Ground-state bootstrap of a double well coupled to a harmonic mode

On the whole of ℝ², with ħ = 1, H = ½(p_x² + p_y²) + V and
  V = 0.25(x² − 1)² + 0.5x + 0.5y² + 0.5x²y².
Bound the ground energy E₀ on both sides.

Bounds, including derived ones, are rounded outwards (lower ones down, upper ones up). Widths, growth factors and percentages come from the printed numbers, and keep two significant digits.

Expanded, V = 0.25x⁴ + 0.5x²y² − 0.5x² + 0.5y² + 0.5x + 0.25. The ground state is invariant under y → −y. The partial derivatives of V are
  V_x = x³ + xy² − x + 0.5
  V_y = x²y + y
Stationarity, ⟨[H, O]⟩ = 0, gives
  O = xp_x: ⟨p_x²⟩ = ⟨x⁴⟩ + ⟨x²y²⟩ − ⟨x²⟩ + 0.5⟨x⟩
  O = yp_y: ⟨p_y²⟩ = ⟨x²y²⟩ + ⟨y²⟩
  O = p_x: ⟨x³⟩ + ⟨xy²⟩ − ⟨x⟩ + 0.5 = 0
So E₀ = ⟨ε⟩, with ε = 0.75x⁴ + 1.5x²y² − x² + y² + 0.75x + 0.25.

Every state has ⟨O†O⟩ ≥ 0, and the ground state also has ⟨O†[H, O]⟩ ≥ 0, as O cannot lower its energy. For O = ∂_x + W, with a polynomial W, these are ⟨P⟩ ≥ 0 and ⟨N⟩ ≥ 0, where
  P = xV_x + W² − W_x, N = ½V_xx − 2WV_x + 0.5|∇W|², and likewise in the other variables.

From below:
  O = ∂_x + 0.5 + 0.3x − 0.4x²: P₁ = 1.16x⁴ + x²y² − 0.24x³ − 1.31x² + 1.6x − 0.05
  O = ∂_y + 0.9y − 0.2xy: P₂ = 1.04x²y² − 0.36xy² + 1.81y² + 0.2x − 0.9
  ε − 0.5P₁ − 0.5P₂ = 0.17x⁴ + 0.48x²y² + 0.12x³ + 0.18xy² − 0.345x² + 0.095y² − 0.15x + 0.725
This equals 0.5 + Σ vᵀGv, where the positive pivots of G's Gaussian elimination show that it is a sum of squares:
  v = (x², x, 1), G = [0.17, 0.06, −0.19; 0.06, 0.035, −0.075; −0.19, −0.075, 0.225], pivots ≈ 0.17, 0.014, 0.0081
  v = (xy, y), G = [0.48, 0.09; 0.09, 0.095], pivots ≈ 0.48, 0.078
Hence E₀ ≥ 0.5.

From above:
  O = ∂_x + 1.7x: N₃ = −3.4x⁴ − 3.4x²y² + 4.9x² + 0.5y² − 1.7x + 0.945
  O = ∂_y + 1.4y: N₄ = −2.8x²y² + 0.5x² − 2.8y² + 1.48
  −ε − 0.29N₃ − 0.43N₄ + 0.36V_x = 0.236x⁴ + 0.69x²y² + 0.36x³ + 0.36xy² − 0.636x² + 0.059y² − 0.617x − 0.98045
This equals −1.67 + Σ vᵀGv:
  v = (x², x, 1), G = [0.236, 0.18, −0.39; 0.18, 0.144, −0.3085; −0.39, −0.3085, 0.68955], pivots ≈ 0.24, 0.0067, 0.027
  v = (xy, y), G = [0.69, 0.18; 0.18, 0.059], pivots ≈ 0.69, 0.012
Hence E₀ ≤ 1.67.

Give weight 1 to x and y and weight 2 to each momentum. Both conditions, for all O up to a total weight, and stationarity, for products of two such O, form a semidefinite program in the moments. Its least and greatest ⟨H⟩ bound E₀, and its duals are checked exactly. The width between the bounds is relative to the zero-point energy, E₀ − min V ≈ 1.42.

constraints | free moments | lower | upper | width | seconds
⟨V⟩ with position moments only | 8 | −0.5518 | none | — | 0.05
weight 2, without ⟨O†[H, O]⟩ ≥ 0 | 7 | 0.57 | none | — | 0.06
weight 2 (8 operators) | 10 | 0.57 | 1.48 | 0.64 | 0.08
weight 3 (16 operators) | 20 | 0.8628 | 0.907 | 0.031 | 0.1
weight 4 (30 operators) | 30 | 0.871461 | 0.8729 | 0.0010 | 0.4
weight 5 (50 operators) | 48 | 0.87152863 | 0.8715313 | 1.9×10⁻⁶ | 2
weight 6 (80 operators) | 65 | 0.87152885 | 0.87152888 | 2.1×10⁻⁸ | 5

Trial states give E₀ ≤ 0.882 (Hartree product) and E₀ ≤ 0.87152886 (44 oscillator states a variable). The bootstrap's upper bound passes the first at weight 4.

With constraints left out at weight 4, each bound's distance from the opposite end of the best interval, [0.87152885, 0.87152886], grows by the factor in brackets:

restriction | lower | upper
⟨O†O⟩ only without momenta | 0.802 (×1000) | 0.931 (×43)
⟨O†[H, O]⟩ ≥ 0 only to weight 3, stationarity kept | 0.8678 (×55) | 0.904 (×24)
⟨O†O⟩ only to weight 3 | 0.8694 (×31) | 0.887 (×11)
no O of weight 4 acts on x | 0.8651 (×95) | 0.903 (×23)
no O of weight 4 acts on y | 0.8703 (×18) | 0.890 (×13)

The same constraints bound other means. The further columns are uncertified.

mean of | certified at weight 4 | a loose optimum at weight 2, without ⟨O†[H, O]⟩ ≥ 0 | Hartree product state
x | [−0.5768, −0.5733] | −0.18 | −0.57
x² | [0.7913, 0.7940] | 1.14 | 0.78
y² | [0.38801, 0.38862] | 0.49 | 0.37
x²y² | [0.2663, 0.2676] | 0.015 | 0.29
x⁴ | [1.4065, 1.4126] | 1.44 | 1.36
p_x² | [0.5947, 0.5981] | 0.23 | 0.59

The variance of y is at least 0.388, so the dipole sum rule makes its polarizability at least 4 × 0.388² ≥ 0.602. A Gaussian with variances 0.41 and 0.38, centred at (−0.55, 0), gives E₀ ≤ 0.9130, above the best upper bound by 2.9% of the zero-point energy. The harmonic approximation min V + ½Σω, with min V ≈ −0.552 and ω ≈ 1.56, 1.81, gives 1.133, which is provably too high.